He⁺ in a slab of width 2.1, m = 1: a two-sided bound from Temple's inequality, and the terms that raise the lower bound

An electron moves at distance r from a nucleus of charge 2 fixed at the origin. A hard wall confines it to −0.6 ≤ z ≤ 1.5. E is the lowest level with angular momentum 1 about the z axis. In atomic units
  H = −∇²/2 + V, with V = −2/r.
The task is to bound E from both sides, without a basis set. Proved bounds are rounded outwards at each step, starting from unrounded values. The window and the final percentages come from the printed energies, and a number after “at most” is rounded up.

The configurations are |z| ≤ r with −0.6 ≤ z ≤ 1.5. The lowest state is unique and has no nodes beyond those that its symmetry forces, so it is χ times a function of r and z, where χ = x + iy. As ∇²χ = 0, ∇²(χf) = χΔf, where Δf = ∇²f + 2∇χ·∇f/χ. Then
  |∇r|² = 1, |∇z|² = 1, ∇r·∇z = z/r, Δr = 4/r, Δz = 0.

Let E₁ be the next level among states of this form, or the start of their continuum if there is none. On these states (H − E)(H − E₁) ≥ 0, as no level lies between. For a trial state with mean ⟨H⟩ < E₁ and variance σ² = ⟨H²⟩ − ⟨H⟩², that gives
  ⟨H⟩ − σ²/(E₁ − ⟨H⟩) ≤ E ≤ ⟨H⟩ (Temple's inequality).
E₁ may be replaced by a proved lower bound that is still above ⟨H⟩, but not by a variational estimate, which is too high. So first bound E₁ from below.

Share the kinetic energy between K = −κ∇²/2 − 2/r and L = −η²∇²/2, with κ + η² = 1.
Take K first, without the wall. This is hydrogen-like, with levels −2/(κn²), and among all states with this angular momentum about the axis there is one with n = 2 below those with n = 3. So its two lowest levels are at least K₀ = −1/(2κ) and K₁ = −2/(9κ).
Now take L. Motion along the walls is free, so the spectrum is continuous from its lowest point, and motion between them costs at least η²π²/8.82, where π² > 9.86. So its two lowest levels are at least L₀ = 1.117η² and L₁ = 1.117η².
By Weyl's inequality, E₁ is at least K₁ + L₀ and at least K₀ + L₁. Scan η from 0 to 0.95 in steps of 0.05. Some of the results, including the best, are:
  η | K₁ + L₀ | K₀ + L₁
  0 | −0.223 | −0.500
  0.3 | −0.144 | −0.449
  0.6 | 0.054 | −0.380
  0.9 | −0.265 | −1.727
  0.75 | 0.120 | −0.515
The best is η = 0.75, which proves E₁ ≥ 0.120.

Another way is to use 1/r ≤ 1/ρ, where ρ is the distance from the axis. The motions along and across the axis then separate. Across it, there is a two-dimensional hydrogen-like atom, with levels −2/n², and with this angular momentum the lowest two have n = 3/2 and 5/2, and are −8/9 and −8/25. Along it, the levels between the walls are at least j²π²/8.82, and as π² > 9.86, those with j = 1 and 2 are at least 1.117 and 4.471. Exciting one or the other gives at least 0.797 or 3.582, which proves E₁ ≥ 0.797.

The better of these is E₁ ≥ 0.797. Now take ψ = χwP exp(−S), where w = 0.9 + 0.9z − z² vanishes on the wall. For any function g,
  H(χg exp(−S)) = χ(Wg + ∇S·∇g − Δg/2) exp(−S), with W = V + ΔS/2 − |∇S|²/2.
The variance is the mean square of Hψ/ψ − ⟨H⟩, the deviation of the local energy. Each round shows how much of it lies in a few regions, but chooses its term by scanning a fixed list of 19 terms for P and 3 for S. A constant in a denominator is tried at two values, and the better is used. Terms are ranked by the lower bound that they give. The best term, one of the next four, the one with the lowest ⟨H⟩ and a few drawn at random are shortlisted and optimized more thoroughly, and the best of them is kept. A large variational calculation, which is no part of the proof, is done first to set the regions and the constants, to measure gains and to judge when to stop.
The tables below are only computed. Those of the shortlists use unrounded values, and leave out near-ties with the best. For each state that is kept, P is optimized again after S is rounded, and ⟨H⟩ and σ² are enclosed by quadrature with rigorous error bounds.

Start with S = 0.9r and P = 1.
Then ⟨H⟩ ≈ 0.4490 and σ² ≤ 0.0820. Temple's correction is at most 0.0820/0.347 ≤ 0.237, which proves 0.212 ≤ E ≤ 0.450.

Round 1. Of four regions, which may overlap, those with the most variance are:
  region | probability | share of σ² | mean deviation there
  r > 3.3 | 18% | 23% | 0.12
  z < −0.12 | 9% | 56% | 0.44
  z > 0.98 | 7% | 23% | −0.26
With all the parameters optimized again for each shortlisted term:
  term | its coefficient | ⟨H⟩ | σ² | lower bound
  z² in S | −0.046 | 0.4319 | 0.0746 | 0.228
  z in P | 0.15 | 0.4312 | 0.0325 | 0.342
  r²z² in P | −0.0014 | 0.4476 | 0.0798 | 0.219
  z in S | −0.14 | 0.4287 | 0.0326 | 0.340
  z²/(1 + r) in P | 0.27 | 0.4266 | 0.0658 | 0.249
  1/(3 + r − z) in P | 9.8 | 0.4305 | 0.0394 | 0.323
Keep z in P, although z²/(1 + r) in P gives a lower ⟨H⟩. Rounded, S = 0.95r and P = 1 + 0.15z.
Then ⟨H⟩ ≈ 0.43118 and σ² ≤ 0.0325. Temple's correction is at most 0.0325/0.365 ≤ 0.0891, which proves 0.3420 ≤ E ≤ 0.4312.

Round 2. Of four regions, which may overlap, those with the most variance are:
  region | probability | share of σ² | mean deviation there
  r > 3.3 | 15% | 33% | 0.11
  z < −0.12 | 8% | 36% | −0.01
  z > 0.98 | 8% | 52% | 0.02
With all the parameters optimized again for each shortlisted term:
  term | its coefficient | ⟨H⟩ | σ² | lower bound
  r² in S | 0.044 | 0.4274 | 0.0255 | 0.358
  1/(3 + r − z) in P | −0.77 | 0.4313 | 0.0319 | 0.344
  r² in P | −0.021 | 0.4279 | 0.0282 | 0.351
  rz² in P | −0.025 | 0.4752 | 0.0324 | 0.375
  z²/r in P | 0.11 | 0.4220 | 0.0258 | 0.353
Keep rz² in P, although z²/r in P gives a lower ⟨H⟩. Rounded, S = 0.76r and P = 1 + 0.17z − 0.025rz².
Then ⟨H⟩ ≈ 0.4752 and σ² ≤ 0.0324. Temple's correction is at most 0.0324/0.321 ≤ 0.101, which proves 0.374 ≤ E ≤ 0.476.

Round 3. Of four regions, which may overlap, those with the most variance are:
  region | probability | share of σ² | mean deviation there
  r < 0.93 | 3% | 34% | −0.51
  r > 3.3 | 28% | 24% | 0.16
  z < −0.12 | 7% | 25% | −0.02
With all the parameters optimized again for each shortlisted term:
  term | its coefficient | ⟨H⟩ | σ² | lower bound
  z³/r in P | 0.043 | 0.45873 | 0.0276 | 0.3770
  z/(1 + r) in P | −0.21 | 0.47162 | 0.0307 | 0.3773
  z²/(1 + r) in P | 0.35 | 0.42703 | 0.0131 | 0.3917
  r² in S | no gain (meaning under about 1% of what is left to gain)
  1/(2 + r²) in P | 0.63 | 0.48310 | 0.0331 | 0.3777
  z² in S | −0.13 | 0.42571 | 0.0137 | 0.3887
Keep z²/(1 + r) in P, although z² in S gives a lower ⟨H⟩. Rounded, S = 0.95r and P = 1 + 0.16z − 0.037rz² + 0.35z²/(1 + r).
Then ⟨H⟩ ≈ 0.42721 and σ² ≤ 0.0132. Temple's correction is at most 0.0132/0.369 ≤ 0.0358, which proves 0.3914 ≤ E ≤ 0.4273.

Round 4. Of four regions, which may overlap, those with the most variance are:
  region | probability | share of σ² | mean deviation there
  r < 0.93 | 6% | 35% | −0.16
  z < −0.12 | 8% | 42% | −0.01
  z > 0.98 | 8% | 27% | −0.01
With all the parameters optimized again for each shortlisted term:
  term | its coefficient | ⟨H⟩ | σ² | lower bound
  z/(1 + r) in P | −0.42 | 0.42162 | 0.00711 | 0.4027
  1/(1 + r + z) in P | 0.35 | 0.42988 | 0.0110 | 0.3999
  r in P | −0.052 | 0.42460 | 0.0118 | 0.3929
  1/(1 + r − z) in P | −0.17 | 0.42147 | 0.0102 | 0.3942
  r² in S | no gain
Keep z/(1 + r) in P, although 1/(1 + r − z) in P gives a lower ⟨H⟩. Rounded, S = r and P = 1 + 0.3z − 0.043rz² + 0.4z²/(1 + r) − 0.4z/(1 + r).
Then ⟨H⟩ ≈ 0.42250 and σ² ≤ 0.00755. Temple's correction is at most 0.00755/0.374 ≤ 0.0202, which proves 0.4022 ≤ E ≤ 0.4225.
In one more round, the best term closes less than a fifth of the gap from the last table's best bound to the large calculation's E, so stop here.

The window is 0.020 wide. The large variational calculation gives E ≈ 0.4176 and E₁ ≤ 0.844 (computed). So 76% of the window lies below E, and a better bound on E₁ could cut Temple's correction by at most 12%.